H₆⁴⁺ as a chain of three pairs: a lower bound from the local energy of a Jastrow function, built term by term from a shortlist

Two electrons move around these fixed nuclei, with positions (x, y, z) in bohr:
  1: charge 1 at (0, 0, −9.28)
  2: charge 1 at (0, 0, −6.08)
  3: charge 1 at (0, 0, −1.6)
  4: charge 1 at (0, 0, 1.6)
  5: charge 1 at (0, 0, 6.08)
  6: charge 1 at (0, 0, 9.28)
E is the ground-state energy. In atomic units, without the constant repulsion between the nuclei, H = −∇²/2 + V, where ∇ acts on the coordinates of both electrons, u is the distance between them, and V is 1/u plus the sum over electrons and nuclei of −(charge)/(distance). Write Δ for ∇².
A variational calculation with many Gaussians gives −2.639, a little above E (computed). The task is to prove a lower bound without a basis set.

Terms that are alike share a coefficient, and are written as sums:
  Σ is over all the nuclei
  Σ_A is over nuclei 1 and 6
  Σ_B is over nuclei 2 and 5
  Σ_C is over nuclei 3 and 4
  Σ_K is over the pairs (1, 2) and (6, 5), 3.2 apart
  Σ_L is over the pair (3, 4), 3.2 apart
  Σ_M is over the pairs (2, 3) and (5, 4), 4.5 apart
Inside a sum, a is an electron's distance from the first nucleus and b from the second. So |∇a| = 1 and Δa = 2/a, and c = ∇a·∇b is the cosine of the angle between the directions to the two nuclei. Also r² = x² + y² + z². A term for one electron stands for its sum over both.
Terms for both electrons depend on u and, inside a sum, on the electrons' distances a₁ and a₂ from the nucleus, on Hylleraas's coordinates s = a₁ + a₂ and t = a₁ − a₂, and on the scalar product h of their positions measured from it. In those terms p = a₁a₂, and c is instead h/p, the cosine of the angle between the electrons. Then
  |∇s|² = 2, |∇t|² = 2, |∇u|² = 2, |∇h|² = (s² + t²)/2, ∇s·∇t = 0, ∇s·∇u = s(1 − c)/u, ∇s·∇h = sc, ∇t·∇u = t(1 + c)/u, ∇t·∇h = −tc, ∇u·∇h = −u, Δs = 2s/p, Δt = −2t/p, Δu = 4/u, Δh = 0.
They may also use v = z/√(2 + r²) and w = z/(2 + r²), with a subscript for the electron.

The local energy of φ = exp(−S) is
  W = Hφ/φ = V + ΔS/2 − |∇S|²/2.
For any state ψ, integration by parts gives ⟨ψ|H − W|ψ⟩ = ∫|∇ψ − ψ∇φ/φ|²/2 ≥ 0, so E ≥ inf W (Barta's inequality). Here S must be finite inside the region. It may have cusps, but no kink across a surface, which would add a delta function to W. W is concave in the coefficients of S, so optimizing them is a convex problem with one constraint for each configuration, and only a few constraints are active. Adding a multiple of f to S changes W at the rate Δf/2 − ∇S·∇f. It can raise the best bound by at most its coefficient times the sum of these rates, weighted by the active constraints' Lagrange multipliers. Limits are for ε → 0⁺. Where W diverges, the constraint is that its leading coefficient is not negative, and the rates are those of that coefficient. The rates use the printed coefficients. Multipliers and optimized values are only computed. The multipliers add up to 1, apart from those where W diverges, and negligible ones are left out. “Proved” means that W ≥ the bound was verified for all configurations by interval arithmetic on boxes, with 1/r as a coordinate far away, and with each pole bounded through its coefficient. In six dimensions that is costly, so only the last S is proved. To keep it affordable, the optimization holds the coefficient of each pole at a nucleus above 0.012, and that of 1/u above 0.15. The proved bound is rounded down, and the gaps and the final percentage come from the printed energies.

Start with S = α Σ_A(a) + β Σ_B(a) + γ Σ_C(a), a product of orbitals on all the nuclei. W's poles at the nuclei must not be negative, so α ≥ 1, β ≥ 1 and γ ≥ 1. But far away all the ∇a are parallel, so |∇S|² tends to at least 72, and the best bound is only −36. S needs each cusp only near its own nucleus.

The first new term comes from a scan of logarithms and reciprocals of sums over the nuclei, with constants sized from the charges and the variational calculation. Every candidate in turn is added, with all the coefficients roughly optimized, and one is picked by how much of the gap to the computed E it closes, with a penalty for its length. The other candidates shown are sampled afterwards, favouring those that gain, but leaving out any that beat it or nearly tie. The numbers shown come from optimizing every table again, more thoroughly, after the whole search.

Round 1. About 80 candidates are tried for a term δf, including these:
  f = ln(Σ_A(exp(−2a)) + 2 Σ_B(exp(−2a)) + Σ_C(exp(−2a))).
  f = ln(Σ(exp(−0.8a))), for which, with m for the sum, ∇m = Σ((−0.8 exp(−0.8a))∇a), Δm = Σ((0.64 − 1.6/a) exp(−0.8a)) and Δf = Δm/m − |∇m|²/m².
  f = ln(0.5 Σ_A(exp(−2a)) + Σ_B(exp(−2a)) + Σ_C(exp(−2a))).
  f = ln(Σ(exp(−2a))), for which, with m for the sum, ∇m = Σ((−2 exp(−2a))∇a), Δm = Σ((4 − 4/a) exp(−2a)) and Δf = Δm/m − |∇m|²/m².
With all the coefficients optimized again:
  f | best δ | bound
  ln(Σ_A(exp(−2a)) + 2 Σ_B(exp(−2a)) + Σ_C(exp(−2a))) | −0.47 | −3.70
  ln(Σ(exp(−0.8a))) | −1.4 | −2.78
  ln(0.5 Σ_A(exp(−2a)) + Σ_B(exp(−2a)) + Σ_C(exp(−2a))) | −0.47 | −3.70
  ln(Σ(exp(−2a))) | −0.47 | −3.70
Keep ln(Σ(exp(−0.8a))), so that S = α Σ_A(a) + β Σ_B(a) + γ Σ_C(a) + δ ln(Σ(exp(−0.8a))).
The optimum has δ ≈ −1.44, γ ≈ 0.0171, β ≈ −0.0253 and α ≈ 0.139, and before rounding gives inf W ≈ −2.775 (computed), which leaves a gap of 0.14 to the computed E.
At the optimum, the active constraints are:
  (1) electron 1 at (−1, 0, 6.6), 1.1 from nucleus 5; electron 2 at (0.9, 0, −0.8), 1.2 from nucleus 3; u ≈ 7.6: multiplier 0.96
  (2) electron 1 at (0.4, 0, −0.4), 1.3 from nucleus 3; electron 2 at (0, 0, 11.3), 2.0 from nucleus 6; u ≈ 12: multiplier 0.04
  (3) electron 1 at (ε, 0, 6.08), on nucleus 5; electron 2 at (9, 0, −9), 9.0 from nucleus 1; u ≈ 18: εW → β − 0.722δ − 1 (to three digits), multiplier 0.25

Later terms often gain nothing until others are there, so a larger search, which is not shown, first makes a shortlist. From about 280 simple terms, sized in the same way, it adds many to S, picking each to reduce the mean square of W's shortfall below a goal near the computed E. It then drops the least useful of them until nine are left, and repeats the adding and dropping twice more.
The later rounds go back to the S of round 1, and only decide in what order to add these terms, and when to stop. Each optimizes roughly with every unused one, then fully with the three that look best, and keeps the best of those. Their pairs are tried too, and the best pair is kept instead if it does clearly better and none of the three gains much alone. Only then are the pairs shown, without near-ties. A few other terms are drawn at random for comparison. They are never kept, and are left out if they nearly tie with the best of the three, or beat it.

Round 2. The shortlist has nine candidates for a term ηf, and these look best:
  f = Σ_M(ln(5 + (a − b)²)), Δf = Σ_M(4(a − b)/(a(5 + (a − b)²)) − 4(a − b)/(b(5 + (a − b)²)) + 4(1 − c)/(5 + (a − b)²) + 8(a − b)²(c − 1)/(5 + (a − b)²)²).
  f = ln(2 Σ_A(exp(−1.2a)) + Σ_B(exp(−1.2a)) + Σ_C(exp(−1.2a))).
  f = Σ_M(b/(3 + a)), Δf = Σ_M(2/(b(3 + a)) − 2b/(a(3 + a)²) − 2c/(3 + a)² + 2b/(3 + a)³).
Others, for comparison:
  f = z²/√(0.5 + r²), Δf = −7z²/((0.5 + r²)√(0.5 + r²)) + 3r²z²/((0.5 + r²)²√(0.5 + r²)) + 2/√(0.5 + r²).
  f = Σ_C(ln(1 + a²)), Δf = Σ_C(6/(1 + a²) − 4a²/(1 + a²)²).
  f = Σ_B(1/(0.5 + a²)), Δf = Σ_B(8a²/(0.5 + a²)³ − 6/(0.5 + a²)²).
  f = Σ_B(ln(0.5 + a²)), Δf = Σ_B(6/(0.5 + a²) − 4a²/(0.5 + a²)²).
With all the coefficients optimized again:
  f | rates at (1), (2), (3) | weighted sum | best η | bound
  Σ_M(ln(5 + (a − b)²)) | −0.24, −0.34, −0.36 | −0.33 | −0.091 | −2.747
  ln(2 Σ_A(exp(−1.2a)) + Σ_B(exp(−1.2a)) + Σ_C(exp(−1.2a))) | 0.37, 1.1, −1.1 | 0.12 | 0.11 | −2.771
  Σ_M(b/(3 + a)) | 0.010, 0.090, −0.50 | −0.11 | −0.14 | −2.765
  z²/√(0.5 + r²) | 0.35, −0.75, 0 | 0.31 | 0.016 | −2.771
  Σ_C(ln(1 + a²)) | −0.029, 0.26, 0 | −0.017 | no gain (meaning under about 1% of what is left to gain)
  Σ_B(1/(0.5 + a²)) | 0.63, 0.024, 0 | 0.61 | 0.0050 | −2.772
  Σ_B(ln(0.5 + a²)) | −0.38, −0.63, 0 | −0.39 | −0.0083 | −2.773
Keep Σ_M(ln(5 + (a − b)²)), so that S = α Σ_A(a) + β Σ_B(a) + γ Σ_C(a) + δ ln(Σ(exp(−0.8a))) + η Σ_M(ln(5 + (a − b)²)).
The optimum has η ≈ −0.0914, δ ≈ −1.35, γ ≈ 0.00607, β ≈ 0.0041 and α ≈ 0.14, and before rounding gives inf W ≈ −2.747 (computed), which leaves a gap of 0.11.
At the optimum, the active constraints are:
  (1) electron 1 at (0.7, 0, −0.9), 0.99 from nucleus 3; electron 2 at (−1.1, 0, 6.5), 1.2 from nucleus 5; u ≈ 7.6: multiplier 0.52
  (2) electron 1 at (−0.2, 0, 2.6), 1.0 from nucleus 4; electron 2 at (1.1, 0, −6.4), 1.1 from nucleus 2; u ≈ 9.1: multiplier 0.29
  (3) electron 1 at (0, 0, −2.9), 1.3 from nucleus 3; electron 2 at (0, 0, 3.7), 2.1 from nucleus 4; u ≈ 6.6: multiplier 0.11
  (4) electron 1 at (0, 0, −0.4), 1.2 from nucleus 3; electron 2 at (0, 0, 10.9), 1.6 from nucleus 6; u ≈ 11: multiplier 0.08
  (5) electron 1 at (ε, 0, 1.6), on nucleus 4; electron 2 at (0.1, 0, −10.9), 1.6 from nucleus 1; u ≈ 13: εW → γ − 0.721δ − 0.357η − 1 (to three digits), multiplier 0.11
  (6) electron 1 at (ε, 0, 6.08), on nucleus 5; electron 2 at (0.5, 0, −3.1), 1.6 from nucleus 3; u ≈ 9.2: εW → β − 0.722δ − 0.357η − 1 (to three digits), multiplier 0.074

Round 3. The shortlist has eight candidates for a term ζf, and these look best:
  f = (v₁ − v₂)²/(3 + u).
  f = ln(3 + u), Δf = 4/(u(3 + u)) − 2/(3 + u)².
  f = Σ_K((a − b)³), Δf = Σ_K(−6a²/b + 30a + 6b²/a − 30b − 12ac + 12bc).
Others, for comparison:
  f = Σ_M(ab/(0.3 + a + b)), Δf = Σ_M(2a/(b(0.3 + a + b)) + 2b/(a(0.3 + a + b)) + 2c/(0.3 + a + b) − 2a(2 + c)/(0.3 + a + b)² − 2b(2 + c)/(0.3 + a + b)² + 4ab(1 + c)/(0.3 + a + b)³).
  f = Σ_M(ab/(3 + a + b)), Δf = Σ_M(2a/(b(3 + a + b)) + 2b/(a(3 + a + b)) + 2c/(3 + a + b) − 2a(2 + c)/(3 + a + b)² − 2b(2 + c)/(3 + a + b)² + 4ab(1 + c)/(3 + a + b)³).
With all the coefficients optimized again:
  f | rates at (1), (2), (3), (4), (5), (6) | weighted sum | best ζ | bound
  (v₁ − v₂)²/(3 + u) | −0.0071, −0.037, −0.062, 0.010, 0, 0 | −0.020 | −0.26 | −2.744
  ln(3 + u) | −0.0018, −0.085, −0.077, −0.066, 0, 0 | −0.039 | −0.17 | −2.743
  Σ_K((a − b)³) | 11, 7.9, −14, 8.8, 0, −31 | 4.9 | 0.00083 | −2.745
  Σ_M(ab/(0.3 + a + b)) | 0.16, −0.71, −0.43, −0.59, 0.94, 0.94 | −0.044 | no gain
  Σ_M(ab/(3 + a + b)) | 0.20, −0.54, −0.28, −0.63, 0.60, 0.60 | −0.023 | no gain
Some pairs, as ζf + κg:
  f | g | best ζ, κ | bound
  (v₁ − v₂)²/(3 + u) | Σ_K((a − b)³) | −0.23, 0.00074 | −2.743
  ln(3 + u) | Σ_K((a − b)³) | −0.13, 0.00097 | −2.741
  ln(3 + u) | (v₁ − v₂)²/(3 + u) | −0.18, −0.34 | −2.739
Keep ln(3 + u) and (v₁ − v₂)²/(3 + u), so that S = α Σ_A(a) + β Σ_B(a) + γ Σ_C(a) + δ ln(Σ(exp(−0.8a))) + η Σ_M(ln(5 + (a − b)²)) + ζ ln(3 + u) + κ(v₁ − v₂)²/(3 + u).
The optimum has κ ≈ −0.341, ζ ≈ −0.183, η ≈ −0.108, δ ≈ −1.33, γ ≈ 0.0168, β ≈ 0.0148 and α ≈ 0.127, and before rounding gives inf W ≈ −2.739 (computed), which leaves a gap of 0.10.
At the optimum, the active constraints are:
  (1) electron 1 at (0.9, 0.1, 6.6), 1.0 from nucleus 5; electron 2 at (0.9, 0, −0.7), 1.3 from nucleus 3; u ≈ 7.3: multiplier 0.7
  (2) electron 1 at (0, 0, −3.7), 2.1 from nucleus 3; electron 2 at (0, 0, 3.7), 2.1 from nucleus 4; u ≈ 7.4: multiplier 0.19
  (3) electron 1 at (0, 0, 10.7), 1.4 from nucleus 6; electron 2 at (0.1, 0, −0.1), 1.5 from nucleus 3; u ≈ 11: multiplier 0.11
  (4) electron 1 at (ε, 0, 6.08), on nucleus 5; electron 2 at (0.2, 0, −3.8), 2.2 from nucleus 3; u ≈ 9.9: εW → β − 0.722δ − 0.357η − 1 (to three digits), multiplier 0.12
  (5) electron 1 at (ε, 0, 1.6), on nucleus 4; electron 2 at (0.1, 0, −10.9), 1.6 from nucleus 1; u ≈ 13: εW → γ − 0.721δ − 0.357η − 1 (to three digits), multiplier 0.05

Round 4. The shortlist has six candidates for a term νf, and these look best:
  f = Σ_M(b/(3 + a)).
  f = Σ_K((a − b)³).
  f = ln(2 Σ_A(exp(−1.2a)) + Σ_B(exp(−1.2a)) + Σ_C(exp(−1.2a))).
Others, for comparison:
  f = Σ_L((a − b)²/(a + b)²), Δf = Σ_L(4(a − b)/(a(a + b)²) − 4(a − b)/(b(a + b)²) + 4(1 − c)/(a + b)² − 4(a − b)²/(a(a + b)³) − 4(a − b)²/(b(a + b)³) + 12(1 + c)(a − b)²/(a + b)⁴).
  f = ln(1.5 Σ_A(exp(−1.2a)) + Σ_B(exp(−1.2a)) + Σ_C(exp(−1.2a))).
  f = Σ_M(b/(1 + a)), Δf = Σ_M(2/(b(1 + a)) − 2b/(a(1 + a)²) − 2c/(1 + a)² + 2b/(1 + a)³).
With all the coefficients optimized again:
  f | rates at (1), (2), (3), (4), (5) | weighted sum | best ν | bound
  Σ_M(b/(3 + a)) | −0.018, 0.13, 0.10, −0.50, 0.13 | −0.030 | −0.058 | −2.738
  Σ_K((a − b)³) | 14, −16, 11, −31, 0 | 4.3 | 0.00083 | −2.738
  ln(2 Σ_A(exp(−1.2a)) + Σ_B(exp(−1.2a)) + Σ_C(exp(−1.2a))) | 0.32, 0.40, 0.78, −1.1, −1.2 | 0.19 | 0.15 | −2.727
  Σ_L((a − b)²/(a + b)²) | 0.27, −0.019, 0.40, 0, −1.2 | 0.17 | no gain
  ln(1.5 Σ_A(exp(−1.2a)) + Σ_B(exp(−1.2a)) + Σ_C(exp(−1.2a))) | 0.28, 0.40, 0.78, −1.2, −1.2 | 0.15 | 0.14 | −2.731
  Σ_M(b/(1 + a)) | 0.29, 0.25, 0.24, −4.5, 0.18 | −0.25 | no gain
Keep ln(2 Σ_A(exp(−1.2a)) + Σ_B(exp(−1.2a)) + Σ_C(exp(−1.2a))), so that S = α Σ_A(a) + β Σ_B(a) + γ Σ_C(a) + δ ln(Σ(exp(−0.8a))) + η Σ_M(ln(5 + (a − b)²)) + ζ ln(3 + u) + κ(v₁ − v₂)²/(3 + u) + ν ln(2 Σ_A(exp(−1.2a)) + Σ_B(exp(−1.2a)) + Σ_C(exp(−1.2a))).
The optimum has ν ≈ 0.151, κ ≈ −0.937, ζ ≈ −0.32, η ≈ −0.159, δ ≈ −1.54, γ ≈ 0.0217, β ≈ 0.0159 and α ≈ 0.106, and before rounding gives inf W ≈ −2.727 (computed), which leaves a gap of 0.088.
At the optimum, the active constraints are:
  (1) electron 1 at (0.91, 0.33, 6.2), 0.98 from nucleus 5; electron 2 at (1.38, 0, −1.11), 1.5 from nucleus 3; u ≈ 7.3: multiplier 0.69
  (2) electron 1 at (1.05, 0, −6.2), 1.1 from nucleus 2; electron 2 at (−0.44, 0, 2.95), 1.4 from nucleus 4; u ≈ 9.3: multiplier 0.27
  (3) electron 1 at (0.06, 0, 1.97), 0.37 from nucleus 4; electron 2 at (0.92, 0, 6.29), 0.94 from nucleus 5; u ≈ 4.4: multiplier 0.04
  (4) electron 1 at (ε, 0, 1.6), on nucleus 4; electron 2 at (0.3, 0, 5.7), 0.48 from nucleus 5; u ≈ 4.1: εW → γ − 0.721δ − 0.357η − 1.17ν − 1 (to three digits), multiplier 0.39
  (5) electron 1 at (ε, 0, 6.08), on nucleus 5; electron 2 at (0.2, 0, −3.8), 2.2 from nucleus 3; u ≈ 9.9: εW → β − 0.722δ − 0.357η − 1.15ν − 1 (to three digits), multiplier 0.0084

Round 5. The shortlist has five candidates for a term τf, and these look best:
  f = Σ_K((a − b)³).
  f = Σ_M(b/(3 + a)).
  f = ln(Σ(1/(0.5 + a))), for which, with m for the sum, ∇m = Σ((−1/(0.5 + a)²)∇a), Δm = Σ(2/(0.5 + a)³ − 2/(a(0.5 + a)²)) and Δf = Δm/m − |∇m|²/m².
Others, for comparison:
  f = Σ_A(t²/(5 + s)²), Δf = Σ_A(4/(5 + s)² − 4t²/(p(5 + s)²) − 4st²/(p(5 + s)³) + 12t²/(5 + s)⁴).
  f = Σ_L(ab/(3 + a + b)), Δf = Σ_L(2a/(b(3 + a + b)) + 2b/(a(3 + a + b)) + 2c/(3 + a + b) − 2a(2 + c)/(3 + a + b)² − 2b(2 + c)/(3 + a + b)² + 4ab(1 + c)/(3 + a + b)³).
  f = Σ_B(t²/(5 + s + u)²), Δf = Σ_B(4/(5 + s + u)² − 4t²/(p(5 + s + u)²) − 8t²(2 + c)/(u(5 + s + u)³) − 4st²/(p(5 + s + u)³) + 12st²(1 − c)/(u(5 + s + u)⁴) + 24t²/(5 + s + u)⁴).
With all the coefficients optimized again:
  f | rates at (1), (2), (3), (4), (5) | weighted sum | best τ | bound
  Σ_K((a − b)³) | 13, 6.6, 8.0, 0, −31 | 11 | 0.0019 | −2.716
  Σ_M(b/(3 + a)) | −0.0014, 0.013, 0.18, 0.13, −0.50 | 0.056 | 0.10 | −2.723
  ln(Σ(1/(0.5 + a))) | 0.34, 0.27, −0.32, −1.4, −1.5 | −0.26 | −0.0079 | −2.726
  Σ_A(t²/(5 + s)²) | 0.016, −0.033, 0.051, 0, 0 | 0.0042 | no gain
  Σ_L(ab/(3 + a + b)) | −0.15, −0.091, 0.68, 0.52, 0 | 0.10 | 0.070 | −2.722
  Σ_B(t²/(5 + s + u)²) | 0.0074, −0.019, 0.043, 0, −0.045 | 0.0013 | no gain
Keep Σ_K((a − b)³), so that S = α Σ_A(a) + β Σ_B(a) + γ Σ_C(a) + δ ln(Σ(exp(−0.8a))) + η Σ_M(ln(5 + (a − b)²)) + ζ ln(3 + u) + κ(v₁ − v₂)²/(3 + u) + ν ln(2 Σ_A(exp(−1.2a)) + Σ_B(exp(−1.2a)) + Σ_C(exp(−1.2a))) + τ Σ_K((a − b)³).
The optimum has τ ≈ 0.0019, ν ≈ 0.195, κ ≈ −0.722, ζ ≈ −0.281, η ≈ −0.136, δ ≈ −1.63, γ ≈ 0.0186, β ≈ 0.0699 and α ≈ 0.0277, and before rounding gives inf W ≈ −2.716 (computed), which leaves a gap of 0.077.
At the optimum, the active constraints are:
  (1) electron 1 at (0.921, 0.728, −1.281), 1.2 from nucleus 3; electron 2 at (−1.278, 0, 6.622), 1.4 from nucleus 5; u ≈ 8.2: multiplier 0.836
  (2) electron 1 at (0, 0, 1.94), 0.34 from nucleus 4; electron 2 at (0, 0, 5.52), 0.56 from nucleus 5; u ≈ 3.6: multiplier 0.1
  (3) electron 1 at (−0.1, 0, 5.1), 0.99 from nucleus 5; electron 2 at (1.3, 0, −1.2), 1.4 from nucleus 3; u ≈ 6.5: multiplier 0.06
  (4) electron 1 at (0.1, 0, 2), 0.41 from nucleus 4; electron 2 at (1.1, 0, 7.6), 1.9 from nucleus 5; u ≈ 5.7: multiplier 0.004
  (5) electron 1 at (ε, 0, 1.6), on nucleus 4; electron 2 at (1, 0, 6.9), 1.3 from nucleus 5; u ≈ 5.4: εW → γ − 0.721δ − 0.357η − 1.17ν − 1 (to three digits), multiplier 0.18
  (6) electron 1 at (ε, 0, 6.08), on nucleus 5; electron 2 at (1.1, 0, −6), 1.1 from nucleus 2; u ≈ 12: εW → β − 0.722δ − 0.357η − 1.15ν − 30.7τ − 1 (to three digits), multiplier 0.078

Round 6. The shortlist has four candidates for a term ξf, and these look best:
  f = ln(Σ(1/(0.5 + a))).
  f = Σ_M(b/(3 + a)).
  f = ln(Σ(1/(3 + a²))), for which, with m for the sum, ∇m = Σ((−2a/(3 + a²)²)∇a), Δm = Σ(8a²/(3 + a²)³ − 6/(3 + a²)²) and Δf = Δm/m − |∇m|²/m².
Others, for comparison:
  f = Σ_K(ln(0.5 + ab)), Δf = Σ_K(2a/(b(0.5 + ab)) + 2b/(a(0.5 + ab)) + 2c/(0.5 + ab) − a²/(0.5 + ab)² − b²/(0.5 + ab)² − 2abc/(0.5 + ab)²).
  f = w₁w₂.
With all the coefficients optimized again:
  f | rates at (1), (2), (3), (4), (5), (6) | weighted sum | best ξ | bound
  ln(Σ(1/(0.5 + a))) | 0.34, −0.73, 0.27, −0.25, −1.4, −1.5 | −0.14 | no gain
  Σ_M(b/(3 + a)) | 0.00074, 0.54, 0.38, 0.13, 0.13, −0.50 | 0.062 | 0.053 | −2.715
  ln(Σ(1/(3 + a²))) | 0.21, −0.77, 0.014, −0.32, 0, 0 | 0.098 | 0.037 | −2.714
  Σ_K(ln(0.5 + ab)) | −0.48, 0.33, −0.35, 0.091, 0, 6.4 | 0.11 | no gain
  w₁w₂ | −0.0011, −0.025, 0.0063, −0.0068, 0, 0 | −0.0031 | no gain
Some pairs, as ξf + θg:
  f | g | best ξ, θ | bound
  Σ_M(b/(3 + a)) | ln(Σ(1/(0.5 + a))) | 0.21, −0.053 | −2.709
  ln(Σ(1/(3 + a²))) | ln(Σ(1/(0.5 + a))) | 0.073, 0.014 | −2.714
Keep Σ_M(b/(3 + a)) and ln(Σ(1/(0.5 + a))), so that S = α Σ_A(a) + β Σ_B(a) + γ Σ_C(a) + δ ln(Σ(exp(−0.8a))) + η Σ_M(ln(5 + (a − b)²)) + ζ ln(3 + u) + κ(v₁ − v₂)²/(3 + u) + ν ln(2 Σ_A(exp(−1.2a)) + Σ_B(exp(−1.2a)) + Σ_C(exp(−1.2a))) + τ Σ_K((a − b)³) + ξ Σ_M(b/(3 + a)) + θ ln(Σ(1/(0.5 + a))).
The optimum has θ ≈ −0.0535, ξ ≈ 0.206, τ ≈ 0.00192, ν ≈ 0.233, κ ≈ −0.831, ζ ≈ −0.289, η ≈ −0.189, δ ≈ −1.63, γ ≈ −0.0244, β ≈ 0.115 and α ≈ 0.04, and before rounding gives inf W ≈ −2.709 (computed), which leaves a gap of 0.070.
At the optimum, the active constraints with the largest multipliers, apart from those where W diverges, are:
  (1) electron 1 at (0.94, 0.01, −1.26), 1.0 from nucleus 3; electron 2 at (−1.35, 0, 6.46), 1.4 from nucleus 5; u ≈ 8.1: multiplier 0.637
  (2) electron 1 at (0.13, 0, 2), 0.42 from nucleus 4; electron 2 at (1.14, 0, 7.96), 1.7 from nucleus 6; u ≈ 6.0: multiplier 0.17
  (3) electron 1 at (1.3, 0, −1.5), 1.3 from nucleus 3; electron 2 at (−0.9, 0, 4), 2.3 from nucleus 5; u ≈ 5.9: multiplier 0.13
  (4) electron 1 at (0, 0, −3.8), 2.2 from nucleus 3; electron 2 at (0, 0, 3.8), 2.2 from nucleus 4; u ≈ 7.6: multiplier 0.03

Round 7. The shortlist has two candidates for a term ωf:
  f = ln(Σ(1/(3 + a²))).
  f = ln(Σ(1/(0.5 + a)²)), for which, with m for the sum, ∇m = Σ((−2/(0.5 + a)³)∇a), Δm = Σ(6/(0.5 + a)⁴ − 4/(a(0.5 + a)³)) and Δf = Δm/m − |∇m|²/m².
Another, for comparison:
  f = Σ_A(u/(5 + s)), Δf = Σ_A(4/(u(5 + s)) − 2s(1 − c)/(u(5 + s)²) − 2su/(p(5 + s)²) + 4u/(5 + s)³).
With all the coefficients optimized again:
  f | best ω | bound
  ln(Σ(1/(3 + a²))) | no gain
  ln(Σ(1/(0.5 + a)²)) | 0.055 | −2.708
  Σ_A(u/(5 + s)) | no gain
One pair, as ωf + σg:
  f | g | best ω, σ | bound
  ln(Σ(1/(0.5 + a)²)) | ln(Σ(1/(3 + a²))) | 0.14, 0.18 | −2.704
Keep ln(Σ(1/(0.5 + a)²)) and ln(Σ(1/(3 + a²))), so that S = α Σ_A(a) + β Σ_B(a) + γ Σ_C(a) + δ ln(Σ(exp(−0.8a))) + η Σ_M(ln(5 + (a − b)²)) + ζ ln(3 + u) + κ(v₁ − v₂)²/(3 + u) + ν ln(2 Σ_A(exp(−1.2a)) + Σ_B(exp(−1.2a)) + Σ_C(exp(−1.2a))) + τ Σ_K((a − b)³) + ξ Σ_M(b/(3 + a)) + θ ln(Σ(1/(0.5 + a))) + ω ln(Σ(1/(0.5 + a)²)) + σ ln(Σ(1/(3 + a²))).
The optimum has σ ≈ 0.179, ω ≈ 0.14, θ ≈ −0.311, ξ ≈ 0.115, τ ≈ 0.00193, ν ≈ 0.188, κ ≈ −0.678, ζ ≈ −0.263, η ≈ −0.154, δ ≈ −1.77, γ ≈ −0.00846, β ≈ 0.097 and α ≈ 0.00508, and before rounding gives inf W ≈ −2.704 (computed), which leaves a gap of 0.065.

With the coefficients rounded one at a time, optimizing the rest again, and with room left for the interval arithmetic,
  S = −0.005 Σ_A(a) + 0.097 Σ_B(a) − 0.007 Σ_C(a) − 1.81 ln(Σ(exp(−0.8a))) − 0.15 Σ_M(ln(5 + (a − b)²)) − 0.25 ln(3 + u) − 0.7(v₁ − v₂)²/(3 + u) + 0.2 ln(2 Σ_A(exp(−1.2a)) + Σ_B(exp(−1.2a)) + Σ_C(exp(−1.2a))) + 0.002 Σ_K((a − b)³) + 0.1 Σ_M(b/(3 + a)) − 0.33 ln(Σ(1/(0.5 + a))) + 0.15 ln(Σ(1/(0.5 + a)²)) + 0.2 ln(Σ(1/(3 + a²)))
is proved to give E ≥ −2.709. Without the electrons' repulsion the energy would be −2.899 (computed), so the bound recovers about 73% of what the repulsion adds.